Closed-form bounds for a C₁₄H₁₄ hydrocarbon with one hexagon in the Hubbard model

The molecule is C₁₄H₁₄, with the SMILES C=CC=CC=C1C=CC(=C)C(=C)C1=C. Its 14 carbons, numbered in that order, have one π orbital each, and the 14 bonds are 1–2–…–10, 11–12, 13–14, 6–13, 9–11 and 11–13. The Hamiltonian is H = −t Σ hᵢⱼ + U Σ nᵢ↑nᵢ↓, where hᵢⱼ = Σσ (c†ᵢσ cⱼσ + h.c.) hops along a bond. Here t = 1 and U = 4, so energies are in units of t.

We bracket E₀, the lowest energy of this finite lattice model with 14 π electrons, from the bond graph and its spectrum. Working figures are rounded, while bounds come from interval arithmetic.

Bounds are rounded outwards (lower ones down, upper ones up), and working figures to the nearest. Gaps and percentages come from the printed bounds, and a percentage after “at least” is rounded down.

The graph is bipartite, with the seven atoms 1, 3, 5, 7, 9, 12 and 13 on one sublattice and seven on the other, so by Lieb's theorem the ground state has spin 0. Its adjacency matrix A has no zero eigenvalues, and the eigenvalues are ±x, where y = x² solves y⁷ − 14y⁶ + 73y⁵ − 180y⁴ + 217y³ − 117y² + 22y − 1 = 0. So x = 2.3400, 1.8144, 1.5078, 1.3378, 0.9292, 0.4897 and 0.2566. Dropping the repulsion gives E₀ ≥ −2Σx ≥ −17.352.

Langer and Mattis's bound splits H − 14 by spin, into two copies of Tσ + Σsᵢ(nᵢσ − ½), where Tσ is one spin's hopping and sᵢ = 2nᵢ,−σ − 1 = ±1 is conserved. With s the diagonal matrix of those signs, each is at least −½tr√(A² + 1 − (As + sA)). Changing sign on one sublattice reverses only the last term, so by concavity it can be dropped:
E₀ ≥ 14 − tr√(A² + 1) ≈ 14 − 2(2.5447 + 2.0717 + 1.8093 + 1.6702 + 1.3651 + 1.1135 + 1.0324) = −9.2138, and the certified bound is E₀ ≥ −9.214.

Counting closed walks avoids the eigenvalues. From tr A² = 28, Jensen's inequality gives E₀ ≥ 14 − 14√(2 + 1) ≥ −10.249. The graph has 14 bonds, 18 two-bond paths, 22 three-bond paths, four three-armed stars and one 6-cycle, so tr A⁴ = 2×14 + 4×18 = 100 and tr A⁶ = 2×14 + 12×18 + 6×22 + 12×4 + 12×1 = 436. The Gauss rule with these moments of y = x² has nodes at the roots of 77y² − 413y + 276, 0.7824 and 4.5812, with weights 9.5128 and 4.4872. It can only overestimate √(y + 1), whose fourth derivative is negative, so E₀ ≥ −9.302, which recovers 91% of the 1.035 that Jensen lost.

For upper bounds, let the two spins fill the negative levels of −A with opposite staggered potentials ±Δ. At Δ = 1.6, with ω = √(x² + Δ²), each eigenvalue ±x contributes −x²/ω to the hopping energy and Δ/ω to the total staggered moment.

x | eigenvalues | ω | x²/ω | Δ/ω
2.3400 | 2 | 2.835 | 1.931 | 0.564
1.8144 | 2 | 2.419 | 1.361 | 0.661
1.5078 | 2 | 2.199 | 1.034 | 0.728
1.3378 | 2 | 2.086 | 0.858 | 0.767
0.9292 | 2 | 1.850 | 0.467 | 0.865
0.4897 | 2 | 1.673 | 0.143 | 0.956
0.2566 | 2 | 1.620 | 0.041 | 0.988

The hopping energy is −11.670, and the moment per atom is m = 0.7899. Each atom's double occupancy is (1 − mᵢ²)/4, and uneven moments only lower the total, so this spin-density wave's repulsion is at most 14(1 − m²) ≈ 5.265, and E₀ ≤ −6.405. A self-consistent unrestricted determinant reaches −6.474, with |n↑ − n↓| = 0.88 (1, 10, 12, 14), 0.78 (5), 0.77 (3, 4, 7, 8), 0.76 (2) and 0.68 (6, 9, 11, 13) on the atoms in brackets.

The free determinant Φ can also be mixed with Σ(nᵢ↑ − ½)(nᵢ↓ − ½)Φ. Φ's bond orders pᵢⱼ = (sign A)ᵢⱼ are 0.852 (1–2), 0.507 (2–3), 0.731 (3–4), 0.570 (4–5), 0.662 (5–6), 0.496 (6–7), 0.411 (6–13), 0.781 (7–8), 0.463 (8–9), 0.790 (9–10), 0.382 (9–11), 0.830 (11–12), 0.389 (11–13) and 0.810 (13–14). Before rounding, they have Σp⁴ = 3.1330 over all pairs and Σp³ = 4.0954 over bonds. By Wick's theorem the new state has norm² v = (14 + 2×3.1330)/16 = 1.2666, and lies (17.3510 + 2×4.0954)/(4v) = 5.0414 above Φ. This two-state mixture has about −3.3510 + 2.5207 − √(2.5207² + 16v), and gives E₀ ≤ −5.989.

A product of singlets puts the two-electron ground state on 1–2, 3–4, 5–6, 7–8, 9–10, 11–12 and 13–14 (2 − √8 = −0.8284 each). The other seven bonds average to zero, so E₀ ≤ −5.798.

With the unrestricted determinant, −9.214 ≤ E₀ ≤ −6.474, a gap of 42% of that state's binding energy from separate atoms. A matrix-product state of bond dimension 200 reaches −7.928, so at least 53% of that gap is on the upper side. Redoing the closed-form constructions at other U, with Δ retuned (to 0, the free determinant, for U ≤ 1), gives:

U | E₀ ≥ | ≤ spin-density wave | ≤ two-state mixture | ≤ product of singlets | gap to the best of these
0.5 | −15.745 | −15.601 | −15.663 | −12.358 | 0.52%
1 | −14.390 | −13.851 | −14.090 | −10.930 | 2.1%
2 | −12.218 | −10.494 | −11.209 | −8.652 | 9.0%
8 | −5.941 | −3.417 | 3.820 | −3.304 | 74%
16 | −3.328 | −1.739 | 22.987 | −1.723 | 91%